Three proposed lower bounds for masses 9, 1 and ∞ and charges −1, −2 and 5

In the 3D continuum (ħ = 1), three particles with masses 9, 1 and ∞ and charges −1, −2 and 5 have
H = p₁²/18 + p₂²/2 + 2/r₁₂ − 5/r₁₃ − 10/r₂₃.
E is the bottom of the spectrum, with particle 3 fixed.
Test these claims.
(a) The exact ground state has ⟨1/r₁₂⟩ ≥ 1/(⟨r₁₃⟩ + ⟨r₂₃⟩), and 1s orbitals have ⟨r⟩ = 1/30 and 0.15, so E ≥ −325/2 + 2/(1/30 + 0.15).
(b) Particle 1 has at least −225/2, and screens particle 2's attraction from 10 to 8, so E ≥ −225/2 − 1·8²/2.
(c) The state exp(−45r₁₃ − 10r₂₃) minimizes the rest of H, and any change to it costs energy, so adding its repulsion gives E ≥ −325/2 + 2·9.398.

Final and intermediate bounds are rounded outwards (lower ones down, upper ones up) unless marked otherwise, with their coefficients rounded in the safe direction and a claim's repulsion down. The gap comes from the printed bounds.

1. A trial state. Any state's mean energy bounds E from above. Put r₁₂ = x + y, r₁₃ = x + z, r₂₃ = y + z, with volume r₁₂r₁₃r₂₃ dx dy dz. For the weight exp(−αx − βy − γz), let Π = αβγ. In units of 1/Π³, the overlap (the integral of 1) is 2(α + β + γ)(αβ + αγ + βγ) − 4Π, and the integral of 1/r₁₂ is 2α²β² + (α + β + γ)Π. By parts, ψ = e^(−F) has ⟨p²⟩ = ⟨∇²F⟩/2. Take ψ = exp(−11r₁₃/2 − r₂₃).
ψ² has (α, β, γ) = (11, 2, 13), Π = 286 and overlap 2·26·191 − 4·286 = 8788. 1/r₁₂ gives 2·22² + 7436 = 8404, 1/r₁₃ gives 2·143² + 7436 = 48334 and 1/r₂₃ gives 2·26² + 7436 = 8788.
Then p₁² gives (11/2)·48334 = 265837 and p₂² gives 8788. The kinetic energy is (1/18)·265837 + (1/2)·8788 = 344929/18 and the net attraction is −2·8404 + 5·48334 + 10·8788 = 312742.
Multiplying the exponents by λ gives ⟨H⟩ ≤ 2.18056λ² − 35.5873λ. At λ ≈ 8.160, E ≤ −35.5873²/(4·2.18056) ≤ −145.19.

2. A bound that holds. Without 2/r₁₂ the ground state is exp(−45r₁₃ − 10r₂₃), at −225/2 − 50 = −325/2, and the next level is 75/2 higher. The bare ground state has ⟨r₁₂⟩ = 3/90 + 3/20 − (3·45² + 7·45·10 + 3·10²)/(2·55³) ≤ 0.1548, so by Cauchy–Schwarz 2/r₁₂ is at least 2/0.1548 times its projector. That lifts this one state and leaves the next level where it is.
E ≥ −325/2 + min(2/0.1548, 75/2) ≥ −149.59.

3. The claims.
(a) comes to −151.59 (rounded up). That's true, as E ≥ −149.59, but the argument fails. Those radii belong to the bare orbitals, and nothing here bounds the exact state's.
(b) comes to −144.5, and is false: the trial state lies at least 0.69 below it. By Newton's theorem 2/r₂₃ is the most that a spherical cloud can repel, so this is an upper bound.
(c) comes to −143.71 (rounded down), and is false: the trial state lies at least 1.48 below it. A small change costs only at second order, and lowers the repulsion at first order. First-order perturbation theory is an upper bound.

Result: −149.59 ≤ E ≤ −145.19. The gap is 3.0% of the trial state's total binding, 145.19.